Casimir bounds for Ni₈Mn₂ as a 10-site fragment of the body-centred cubic lattice

Sites 1, 2, 4, 5, 6, 7, 9, 10 are Ni²⁺ (s = 1); sites 3, 8 are Mn²⁺ (s = 5/2). H = Σ J Sᵢ·Sⱼ over 11 bonds (model values, cm⁻¹):
J = 8 on 1–4, 1–5, 2–6, 2–7, 3–7, 4–7, 4–8, 4–9, 5–9, 6–10, 7–10
Bound E₀, the lowest of its 236,196 energies, by splitting H into solvable pieces.

Bounds are rounded outwards (lower ones down, upper ones up). Gaps, the slack and its shares come from the printed numbers.

If H is a sum of pieces, E₀ is at least the sum of their lowest eigenvalues. S(A) sums the spins on the sites A, so S(A)² = Σ s(s+1) + 2Σ Sᵢ·Sⱼ. Two such spins of sizes a and b, coupled to c (written a ⊗ b → c), have S(A)·S(B) = [c(c+1) − a(a+1) − b(b+1)]/2. Images are under the 8 symmetries generated by (2 10) and (1 2)(3 8)(4 7)(5 6)(9 10).

Minimizing each bond, E₀ ≥ −9×8×1×(1 + 1) − 2×8×1×(5/2 + 1) = −200. That would need S₄·S(1,7,8,9) = −3×2 − 3.5 = −9.5, below its minimum −6.5.

A star is a site with some of its neighbours. A linear program shares the couplings among stars:
  4 S₄·S(1,7,8,9) ≥ −4×1×(11/2 + 1) = −26; likewise S₇·S(2,3,4,10)
  4 S₄·S(1,8,9) ≥ −4×1×(9/2 + 1) = −22; likewise S₇·S(2,3,10)
  8 S₅·S(1,9) ≥ −8×1×(2 + 1) = −24; likewise S₆·S(2,10)
Pairs in several pieces get their full J: 2×4 = 8 on 1–4, 3–7, 4–7 (and pairs equivalent by symmetry). So E₀ ≥ −2×26 − 2×22 − 2×24 = −144. Bicliques such as S(1,9)·S(4,5) gain nothing.

Any state's mean energy bounds E₀ from above. A collinear state with 2, 3, 4, 5, 10 down satisfies every bond and gives −2×20 − 9×8 = −112. In a coupled state Sᵢ acts as gᵢS(A) (projection theorem), with g = 1 at first. Joining A to B adds the energy K times the product S(A)·S(B), where K = Σ J gᵢgⱼ over the bonds between them:
  Align S(1,9) to 2: g = 1/2.
  Align S(2,10) to 2: g = 1/2.
  Align S(3,4) to 7/2: g = 2/7 for s = 1 and 5/7 for s = 5/2.
  Align S(7,8) to 7/2: g = 2/7 for s = 1 and 5/7 for s = 5/2.
  S(2,10) with S₆, 2 ⊗ 1 → 1: product (2 − 6 − 2)/2 = −3, K = 2×8×(1/2) = 8, energy −24; g scales by (6 − 3)/2 = 3/2 and −1/2.
  S(2,6,10) with S(3,4), 1 ⊗ 7/2 → 9/2: product (24.75 − 2 − 15.75)/2 = 3.5, K = 0, energy 0; g scales by (2 + 3.5)/24.75 = 2/9 and 7/9.
  S(1,9) with S₅, 2 ⊗ 1 → 1: product (2 − 6 − 2)/2 = −3, K = 2×8×(1/2) = 8, energy −24; g scales by (6 − 3)/2 = 3/2 and −1/2.
  S(1,5,9) with S(2,3,4,6,10), 1 ⊗ 9/2 → 7/2: product (15.75 − 2 − 24.75)/2 = −5.5, K = 2×8×(2/9)×(3/4) = 8/3, energy −44/3; g scales by (2 − 5.5)/15.75 = −2/9 and 11/9.
  S(1…6,9,10) with S(7,8), 7/2 ⊗ 7/2 → 0: product (0 − 15.75 − 15.75)/2 = −15.75, K = 2×8×(11/54)×(2/7) + 8×(2/7)×(55/81) + 8×(22/81)×(2/7) + 8×(22/81)×(5/7) = 880/189, energy −220/3.
So E₀ ≤ −2×24 − 44/3 − 220/3 = −136, with S = 0.

method | certified E₀ | relative gap to −139.57
11 bonds | ≥ −200.00 | 43%
+ 28 stars | ≥ −144.00 | 3.2%
+ 2 bicliques | ≥ −144.00 | 3.2%
+ mixtures of S(A)², S(B)², S(A)·S(B) (0.5 s) | ≥ −144.00 | 3.2%
SDP, ⟨O†O⟩ ≥ 0 for O linear in the spins (17 moments, <0.1 s) | ≥ −210.94 | 51%
SDP, O quadratic (290 moments, 0.2 s) | ≥ −139.74 | 0.12%
collinear | ≤ −112.00 | 20%
coupled | ≤ −136.00 | 2.6%
matrix-product state (24 multiplets kept, S = 0, 0.6 s) | ≤ −139.57 | 0

Uncertified ⟨Sᵢ·Sⱼ⟩, averaged over images, in the matrix-product state (coupled state in brackets): −1.13 (−0.92) on 1–4, −1.46 (−1.50) on 1–5, −3.05 (−3.06) on 3–7, −0.98 (−1.22) on 4–7. The last split's slack, −139.57 + 144 = 4.43, divides among its pieces by how far their means in that state (from unrounded correlations) exceed their minima:
piece | mean | minimum | share with images
4 S₄·S(1,7,8,9) | −25.14 | −26 | 39%
4 S₄·S(1,8,9) | −21.24 | −22 | 34%
8 S₅·S(1,9) | −23.405 | −24 | 27%